Pairing of 26 active neutrons in the orbits above ⁹⁰Zr: quasi-spin bounds

Above a frozen core, the model keeps five levels (d5/2, s1/2, d3/2, g7/2, h11/2) at ε = 0, 1.2, 2, 2.2, 2.9 MeV, with room for 3, 1, 2, 4, 6 time-reversed pairs. Of the 26 neutrons, one in d3/2 and one in g7/2 stay unpaired (seniority 2), and their fixed energy 4.2 is left out. With p_j pairs in level j, and S₊ = Σ S_j₊ creating a pair in any state,
H = 2.4 p₂ + 4 p₃ + 4.4 p₄ + 5.8 p₅ − G S₊S₋, G = 0.3 MeV.
Bound the lowest energy E in this sector.

Bounds are rounded outwards (lower ones down, upper ones up), and the terms that go into them to the safe side. Gaps come from the printed numbers, unless stated otherwise.

Blocking leaves Ω = 3, 1, 1, 3, 6 places for 12 pairs. The levels are quasi-spins 3/2, 1/2, 1/2, 3/2, 3, with S_j₊S_j₋ = p_j(Ω_j − p_j + 1). The Fermi sea p = (3, 1, 1, 3, 4) gives E ≤ 42.8 − 0.3·(3·1 + 1·1 + 1·1 + 3·1 + 4·3) = 36.8. The total quasi-spin is ≤ 7, so its Casimir gives S₊S₋ ≤ 12·3 = 36 and E ≥ 42.8 − 0.3·36 = 32. The state φ that attains 36 fills each level to 6/7, and has energy (6/7)·54.4 − 10.8 ≤ 35.829.

Hole pairs as bosons. The full levels have Σ 2ε_jΩ_j = 54.4, and S₊S₋ = S₋S₊ + 10. Since Ω_j − p_j ≥ S_j₋S_j₊/Ω_j, Cauchy–Schwarz shows that each of the 2 missing pairs takes away at most z, for any z > 5.8 with G Σ Ω_j/(z − 2ε_j) ≤ 1. At z = 8.8592 that sum is 0.3·(3/8.8592 + 1/6.4592 + 1/4.8592 + 3/4.4592 + 6/3.0592) < 1, so E ≥ 54.4 − 3 − 2·8.8592 ≥ 33.681.

Two-level pieces. Write H as a sum of four pieces, each with one step of the spectrum and a share of G, so that E is at least the sum of their minima. With q pairs above level k, a piece is tridiagonal in q, for two quasi-spins that Perron–Frobenius makes maximal.
k | piece | quasi-spins | q | lowest ≥
1 | 2.4 q − 0.072 S₊S₋ | 3/2, 11/2 | 9 to 11 | 19.3328
2 | 1.6 q − 0.075 S₊S₋ | 2, 5 | 8 to 10 | 10.4996
3 | 0.4 q − 0.024 S₊S₋ | 5/2, 9/2 | 7 to 9 | 2.0841
4 | 1.4 q − 0.129 S₊S₋ | 4, 3 | 4 to 6 | 2.0701
Piece 1 has diagonal (19.44, 22.272, 25.392) and off-diagonal −0.072·(√60, √44). Shifted by −19.3328, its pivots are 0.107, 0.0377, 0.010 > 0.
Piece 2 has diagonal (10.7, 12.6, 14.8) and off-diagonal −0.075·(√72, √60). Shifted by −10.4996, its pivots are 0.200, 0.0794, 0.052 > 0.
Piece 3 has diagonal (2.176, 2.624, 3.168) and off-diagonal −0.024·(√80, √72). Shifted by −2.0841, its pivots are 0.0919, 0.0385, 0.0063 > 0.
Summing all four, E ≥ 33.986.

Cauchy–Schwarz. Here the hole ordering S₊S₋ = S₋S₊ + 10 does better. With weights w = 0.111, 0.053, 0.073, 0.243, 0.52 of sum 1, S₋S₊ ≤ Σ S_j₋S_j₊/w_j, so H ≥ Σ f_j(p_j) − 3 with convex f_j:
f₁ = −(0.3/0.111)(p + 1)(3 − p), increments −2.703, 2.703, 8.108
f₂ = 2.4 p − (0.3/0.053)(p + 1)(1 − p), increments 8.060
f₃ = 4 p − (0.3/0.073)(p + 1)(1 − p), increments 8.110
f₄ = 4.4 p − (0.3/0.243)(p + 1)(3 − p), increments 3.165, 5.635, 8.104
f₅ = 5.8 p − (0.3/0.52)(p + 1)(6 − p), increments 3.492, 4.646, 5.800, 6.954, 8.108, 9.262
The 12 smallest increments end at 8.108 (next: 8.110) and give p = (3, 1, 0, 3, 5), so E ≥ 0 + 2.4 − 4.1096 + 13.2 + 25.5384 − 3 ≥ 34.028.

Barta. No off-diagonal element of H is positive, so E is at least the least local energy Hψ/ψ of any ψ > 0. With the amplitude Π x_j^p_j on each placement of the 12 pairs, Hψ/ψ = Σ 2ε_j p_j − G[12 + (Σ p_j/x_j)(Σ (Ω_j − p_j) x_j)]. For x = 1, 0.7316, 0.5487, 0.5033, 0.3453, the five lowest of the 13 fillings p and the highest are
(3, 1, 1, 3, 4): 42.8 − 0.3·(12 + 23.73415·0.6906) ≥ 34.2827
(3, 1, 1, 1, 6): 45.6 − 0.3·(12 + 25.55244·1.0066) ≥ 34.2836
(3, 1, 0, 2, 6): 46 − 0.3·(12 + 25.71684·1.052) ≥ 34.2837
(1, 1, 1, 3, 6): 54.4 − 0.3·(12 + 27.52622·2) ≥ 34.2842
(3, 0, 0, 3, 6): 48 − 0.3·(12 + 26.33686·1.2803) ≥ 34.2842
(2, 1, 1, 3, 5): 48.6 − 0.3·(12 + 25.63018·1.3453) ≥ 34.6559
So E ≥ 34.2827.

The projected BCS state (S₁₊ + 0.72 S₂₊ + 0.53 S₃₊ + 0.49 S₄₊ + 0.33 S₅₊)¹²|blocked⟩/12! has a squared norm of about 8.76×10⁻⁶, the t¹² coefficient of (1 + t)³ (1 + 0.5184 t) (1 + 0.2809 t) (1 + 0.2401 t)³ (1 + 0.1089 t)⁶. It has ⟨p⟩ ≈ 2.91, 0.945, 0.901, 2.66, 4.59 and, from unrounded values, Σ 2ε_j⟨p_j⟩ ≤ 44.149278 and ⟨S₊S₋⟩ ≥ 32.719468, so E ≤ 44.149278 − 0.3·32.719468 ≤ 34.33344. Barta's least and greatest local energies Hψ/ψ for a converged ψ > 0 (13 components, 10 ms) give 34.33295 ≤ E ≤ 34.33296, with ⟨p⟩ ≈ 2.91, 0.944, 0.901, 2.65, 4.59. That upper bound is a gain of 2.46704 MeV on the sea, of which this projected state misses 0.019%.

The column G = 0.3 gives the gap from each lower bound above to 34.33296, as a share of that gain. The other two use their own gains, and retuned, unrounded bounds.
method | G = 0.075 | G = 0.3 | G = 1.2 | time
Casimir | 487% | 95% | 21% | <1 ms
bosons | 84% | 26% | 15% | 0.1 s
two-level pieces | 66% | 14% | 1.0% | 30 ms
Cauchy–Schwarz | 1.6% | 12% | 15% | 40 ms
Barta | 10% | 2.0% | 0.20% | 20 ms